Ground-state phase diagram of the Ising model on the star lattice

The infinite star lattice has sites (0,−5), (−5,0), (5,0), (3,1), (1,3), (0,5), repeated with periods (4,4) and (−4,8), with metric R² = x² + xy + y². Each site has a spin σ = ±1, and H = Σ J σᵢσⱼ + Σ Y σᵢσⱼσₖσₗ, counting each pair once, with couplings labelled by symmetry class. Y acts on every image of the 4-site cluster (4,−1), (5,0), (3,1), (1,3) (1 per site).

class | R² | example | pairs per site
1 | 3 | (5,0) to (3,1) | 1
2 | 4 | (3,1) to (1,3) | 1/2
3 | 13 | (5,0) to (1,3) | 2

Bound the ground-state energy per site, E₀, for all real J₁, J₂, J₃ and Y.

With spatial averages C = ⟨σᵢσⱼ⟩ and U = ⟨σᵢσⱼσₖσₗ⟩, the energy per site is E = J₁C₁ + (1/2)J₂C₂ + 2J₃C₃ + YU. An inequality that holds in every state of a small cluster can be averaged over all the cluster's symmetry images. That makes it a linear constraint on these moments in any configuration, periodic or not. Below, a, b, c, … are the values on a cluster's sites, in order, and brackets give the classes of their pairs.

On the 4-site cluster a (4,−1), b (5,0), c (3,1), d (1,3), add these lines, whose means follow the arrows:
  −ab → −C₁
  −cd → −C₂
  abcd → U
Over 2⁴ states the least sum is −1, so L₁ = 1 − C₁ − C₂ + U ≥ 0.
On the sites of L₁, add:
  −ab → −C₁
  cd → C₂
  −abcd → −U
Over 2⁴ states the least sum is −1, so L₂ = 1 − C₁ + C₂ − U ≥ 0.
On the 4-site cluster a (4,−1), b (5,0), c (3,1), d (1,3) [ab, ac, bc in class 1; cd in 2; ad, bd in 3; abcd in U], ⟨(1−a)(1−b)(1+c)(1−d) + (1+a)(1+b)(1−c)(1+d)⟩ = 2 − 2C₁ − 2C₂ + 4C₃ − 2U, so L₃ = 1 − C₁ − C₂ + 2C₃ − U ≥ 0.
On the sites of L₃, ⟨(1−a)(1−b)(1+c)(1+d) + (1+a)(1+b)(1−c)(1−d)⟩ = 2 − 2C₁ + 2C₂ − 4C₃ + 2U, so L₄ = 1 − C₁ + C₂ − 2C₃ + U ≥ 0.
On the sites of L₃, ⟨(1−a)(1−b)(1−c)(1+d) + (1+a)(1+b)(1+c)(1−d)⟩ = 2 + 6C₁ − 2C₂ − 4C₃ − 2U, so L₅ = 1 + 3C₁ − C₂ − 2C₃ − U ≥ 0.
On the sites of L₃, ⟨(1−a)(1−b)(1−c)(1−d) + (1+a)(1+b)(1+c)(1+d)⟩ = 2 + 6C₁ + 2C₂ + 4C₃ + 2U, so L₆ = 1 + 3C₁ + C₂ + 2C₃ + U ≥ 0.

These enclose a polytope with 6 vertices. As E is linear, its least value at a vertex bounds E₀ from below.

vertex | k with Lₖ = 0 | C₁ | C₂ | C₃ | U | E
I | 1, 2, 3, 4, 5 | 1 | 1 | 1 | 1 | (2J₁ + J₂ + 4J₃ + 2Y)/2
II | 1, 2, 3, 4, 6 | 1 | −1 | −1 | −1 | (2J₁ − J₂ − 4J₃ − 2Y)/2
III | 1, 3, 5, 6 | −1/3 | 1 | −1/3 | −1/3 | (3J₂ − 2J₁ − 4J₃ − 2Y)/6
IV | 2, 4, 5, 6 | −1/3 | −1 | 1/3 | 1/3 | (4J₃ + 2Y − 2J₁ − 3J₂)/6
V | 1, 4, 5, 6 | −1/3 | 1/3 | 1/3 | −1 | (J₂ + 4J₃ − 2J₁ − 6Y)/6
VI | 2, 3, 5, 6 | −1/3 | −1/3 | −1/3 | 1 | (6Y − 2J₁ − J₂ − 4J₃)/6

Periodic structures realize these:
I: σ = +1 everywhere.
II: σ = −1 only where x − y ≡ 1 mod 3 (6-site cell).
III: σ = +1 only where y ≡ 0 mod 2 (6-site cell).
IV: σ = −1 only where x − y ≡ 1, 2 mod 6 (6-site cell).
V: σ = −1 only where x − y ≡ 1, 2, 3 mod 8 (12-site cell).
VI: σ = −1 only where x + y ≡ 0, 3, 5 mod 8 (12-site cell).

As all 6 are realized, the bound is always exact. A realized vertex is a ground state wherever no adjacent vertex (in brackets) is lower, for example:
IV: 4J₁ + 3J₂ + 4J₃ + 2Y ≥ 0 (I), J₁ ≥ 2J₃ + Y (II), J₂ ≥ 2Y (V), J₂ + 2Y ≥ 4J₃ (VI).
V: 4J₁ + J₂ + 4J₃ + 6Y ≥ 0 (I), 2J₁ ≥ J₂ + 4J₃ (II), J₂ + 2Y ≥ 4J₃ (III), 2Y ≥ J₂ (IV).
VI: 2J₁ + J₂ + 4J₃ ≥ 0 (I), 4J₁ ≥ J₂ + 4J₃ + 6Y (II), J₂ ≥ 2Y (III), 4J₃ ≥ J₂ + 2Y (IV).

The last table starts from the box in which each moment has its own range, and admits the Lₖ by cluster size. It counts the region's vertices and those that a structure realizes. The searches whose results were kept took 0.05 s, with candidate clusters and inequalities already listed.

inequalities | vertices | realized | relative volume
none | 16 | 2 | 20.3
up to 4 sites | 6 | 6 | 1.00